Weighted cluster bounds for the Hubbard model with exchange on a two-dimensional net with four-rings, hexagons and three sites per cell at n = 1

Spin-½ electrons move on an infinite two-dimensional lattice with sites A, B and C in each cell. Each cell's bonds, with the far end's cell offset in brackets, are of two types:
  α: A–B, A–C, A–B(1,0), A–C(1,0)
  β: A–A(1,1)
Coordination numbers are 6 for A, and 2 for B and C.

  H = Σ_bonds [−t T_ij + J S_i·S_j] + Σ_sites (U/2) q_i²,

with T_ij = Σ_σ (c†_iσ c_jσ + h.c.), q_i = n_i − 1 and S_i the spin at i. Here t = 1, J = 0.5 and U = 10. There is n = 1 electron per site, and e is the ground-state energy per site. How well do clusters of 2 to 9 sites bound e from below?

Bounds are rounded outwards (lower ones down, upper ones up), and levels are rounded down unless marked “about”. Unless stated otherwise, gaps and percentages come from the printed numbers.

Single bonds. Sharing each site's terms equally among its bonds writes H as a sum of two-site operators h.
  α, 4 per cell (1 = A, 2 = B): h = −T_12 + 0.5 S_1·S_2 + (5/6) q_1² + 2.5 q_2². Its covalent and even ionic singlets form [[−0.375, −2], [−2, 10/3]]. With N = 0 to 4 electrons the lowest levels are 10/3, 5/3 − (1/6)√61 ≥ 0.3649, −1.2481, 5/3 − (1/6)√61 ≥ 0.3649 and 10/3.
  β, 1 per cell (1 = A, 2 = A): h = −T_12 + 0.5 S_1·S_2 + (5/6)(q_1² + q_2²). Its covalent and even ionic singlets form [[−0.375, −2], [−2, 5/3]]. The levels are 5/3, −1/6, −1.5997, −1/6 and 5/3.
The minima add, so e ≥ [4 × (−1.2481) − 1.5997]/3 ≥ −2.1974.

Upper bounds come from trial states. Uncorrelated sites, filled at random so as to minimize just the on-site terms, have energy 0. A Hartree–Fock state in a doubled cell (local spins up to 0.48, hardly any net spin) gives e ≤ −0.5080. Separate strips holding 9/10 of the bonds, in matrix-product states of bond dimension 120, give e ≤ −0.5622. A gap is the distance from a lower bound to −0.5622, relative to the energy 0.5622 gained over the uncorrelated sites.

Anderson's clusters. Averaging a ground state over the lattice's symmetries keeps its energy and gives equivalent terms equal means. The equivalent sites are B ~ C. So if a cluster operator h has the same total coefficient, for each type of term, as one cell of H, then 3e = ⟨h⟩, which is at least the lowest level λ of h over all sectors of particle number and Sᶻ. Particle–hole symmetry makes a chemical potential unnecessary. A cluster's means refer to the lowest state of h, or to a mixture if there are several. The table gives the lower bound on e when each total is shared equally, and when the shares are optimized. Sites are named by position, so B10 is site B of cell (1,0).
row | sites | shape | bonds | largest sector | equal weights | optimized | gap | seconds
(a) | A00 B00 A11 | path | 1α 1β | 9 | −1.7585 | −1.6334 | 191% | <0.1
(b) | A00 B00 C00 A11 | star | 2α 1β | 36 | −1.2047 | −1.0825 | 93% | <0.1
(c) | A00 A01 A11 B11 | path | 2α 1β | 36 | −1.2661 | −1.1719 | 108% | <0.1
(d) | A00 A01 A11 B11 C11 | 4-ring, one dangling site | 4α 1β | 100 | −1.0091 | −0.9054 | 61% | <0.1
(e) | A00 A10 B10 C10 A11 A21 | 4-ring, two dangling sites | 4α 2β | 400 | −0.9248 | −0.8691 | 55% | 0.1
(f) | A00 B00 A10 B10 C10 A11 | 4-ring, two dangling sites | 5α 1β | 400 | −0.9704 | −0.7932 | 41% | 0.3
(g) | A00 A10 B10 C10 A11 A21 B21 | 4-ring, two 6-rings | 6α 2β | 1225 | −0.9233 | −0.8691 | 55% | 0.7
(h) | A00 A01 A11 B11 C11 A21 B21 | 4-ring, three dangling sites | 6α 1β | 1225 | −1.0665 | −0.7860 | 40% | 0.9
(i) | A00 A10 B10 C10 A11 A21 B21 C21 | two 4-rings, four 6-rings | 8α 2β | 4900 | −0.8679 | −0.8679 | 54% | 0.8
(j) | A00 A01 A11 B11 C11 B21 C21 A22 | 4-ring, four dangling sites | 6α 2β | 4900 | −0.8643 | −0.6431 | 14% | 3
(k) | A00 A01 A11 B11 C11 A21 B21 C21 A22 | two 4-rings, two dangling sites | 8α 2β | 15876 | −0.8513 | −0.6362 | 13% | 22
With equal weights (h) loses to some smaller cluster. Optimized, (f) with 6 sites beats every equal-weight row. At equal size, optimized (h) beats (g) and (j) beats (i) despite having fewer bonds.

Number the sites as listed, from 1. Row (a) has bonds α 12, β 13. Its optimized weights round to
  h = −4 T_12 − T_13 + 2 S_1·S_2 + 0.5 S_1·S_3 + 5.03 q_1² − 0.03 q_3² + 10 q_2².
With 0, 1, 2, … electrons the lowest levels are about 15.00, 2.76, −4.898, −4.900, −4.898, 2.76, 15.00. The proved minimum gives e ≥ −4.9005/3 = −1.6335. A separate certificate, not shown, has less rounded coefficients, and its own minimum over all particle numbers gives −1.6334.

Row (e) has bonds α 13 14 23 24, β 15 26. Its optimized weights round to
  h = −4(T_13 + T_14 + T_23 + T_24)/4 − (T_15 + T_26)/2 + 2(S_1·S_3 + S_1·S_4 + S_2·S_3 + S_2·S_4)/4 + 0.5(S_1·S_5 + S_2·S_6)/2 + 5.15(q_1² + q_2²)/2 − 0.15(q_5² + q_6²)/2 + 10(q_3² + q_4²)/2.
The levels are about 15.00, 8.86, 3.32, 0.20, −2.596, −2.608, −2.607, −2.608, −2.596, 0.20, 3.32, 8.86, 15.00. The proved minimum gives e ≥ −2.6082/3 = −0.8694. A separate certificate with less rounded coefficients gives −0.8691.

Row (f) has bonds α 12 14 15 34 35, β 16. Its optimized weights round to
  h = −0.57 T_12 − 2.34(T_14 + T_15)/2 − 1.09(T_34 + T_35)/2 − T_16 + 0.99 S_1·S_2 + 1.47(S_1·S_4 + S_1·S_5)/2 − 0.46(S_3·S_4 + S_3·S_5)/2 + 0.5 S_1·S_6 + 4.85 q_1² + 0.07 q_3² + 0.08 q_6² + 10(q_4² + q_5²)/2.
The levels are about 15.00, 8.28, 2.47, −1.68, −2.14, −2.31, −2.379, −2.31, −2.14, −1.68, 2.47, 8.28, 15.00. The proved minimum gives e ≥ −2.3795/3 ≥ −0.7932.

Row (j) has bonds α 24 25 34 35 36 37, β 13 38. In its certificate, h is the sum over rows of the coefficient times the average of the operators.
operators | equal share | mean at equal shares (uncertified) | optimized coefficient, rounded
T_ij on α bonds, total −4:
  T_24, T_25 | 1/3 | 0.75 | −0.98
  T_34, T_35 | 1/3 | 0.46 | −2.06
  T_36, T_37 | 1/3 | 0.60 | −0.96
q_i² on A, total 5:
  q_1², q_8² | 1/2 | 0.04 | −0.08
  q_2² | 1/4 | 0.11 | 0.12
  q_3² | 1/4 | 0.19 | 4.96
q_i² on B and C, total 10:
  q_4², q_5² | 1/2 | 0.08 | 10.15
  q_6², q_7² | 1/2 | 0.04 | −0.15
S_i·S_j on α bonds, total 2:
  S_2·S_4, S_2·S_5 | 1/3 | −0.43 | −0.35
  S_3·S_4, S_3·S_5 | 1/3 | −0.22 | 0.97
  S_3·S_6, S_3·S_7 | 1/3 | −0.29 | 1.38
The terms that leave no choice add −(T_13 + T_38)/2 + 0.5(S_1·S_3 + S_3·S_8)/2.
The levels are about 15.00, 8.42, 2.76, −1.45, −1.75, −1.86, −1.910, −1.929, −1.929, −1.929, −1.910, −1.86, −1.75, −1.45, 2.76, 8.42, 15.00. The proved minimum gives e ≥ −1.9294/3 ≥ −0.6432. A separate certificate with less rounded coefficients gives −0.6431. Equal weights let ⟨T_24⟩ exceed ⟨T_34⟩ by 0.29, and the optimum brings both to about 0.44.

Reweighting (j) gains 0.2212, or 73% of its gap at equal weights. By the unrounded bounds of separate runs, reweighting only q_i² gives 61% of that gain, only S_i·S_j gives 25% and only T_ij gives 6%. Reweighting all but q_i² gives 28%, all but S_i·S_j gives 85% and all but T_ij gives 86%.

The gap 0.0809 of (j) splits among the terms of H by the difference of their uncertified means:
term | coefficient per site | mean in the bound | in the best trial state | part of the gap
T_ij on α bonds | −4/3 | 0.43895 | 0.39716 | 0.0557
T_ij on β bonds | −1/3 | 0.38195 | 0.15759 | 0.0748
q_i² on A | 5/3 | 0.10111 | 0.07938 | −0.0362
q_i² on B and C | 10/3 | 0.04161 | 0.03548 | −0.0204
S_i·S_j on α bonds | 2/3 | −0.30616 | −0.32114 | −0.0100
S_i·S_j on β bonds | 1/6 | −0.20167 | −0.09992 | 0.0170

Result: −0.6362 ≤ e ≤ −0.5622, a gap of 13%. The lower bound comes from row (k), by a separate certificate that is not shown. The best mean-field energy found, −0.5080, is too high by 0.0542 to 0.1282.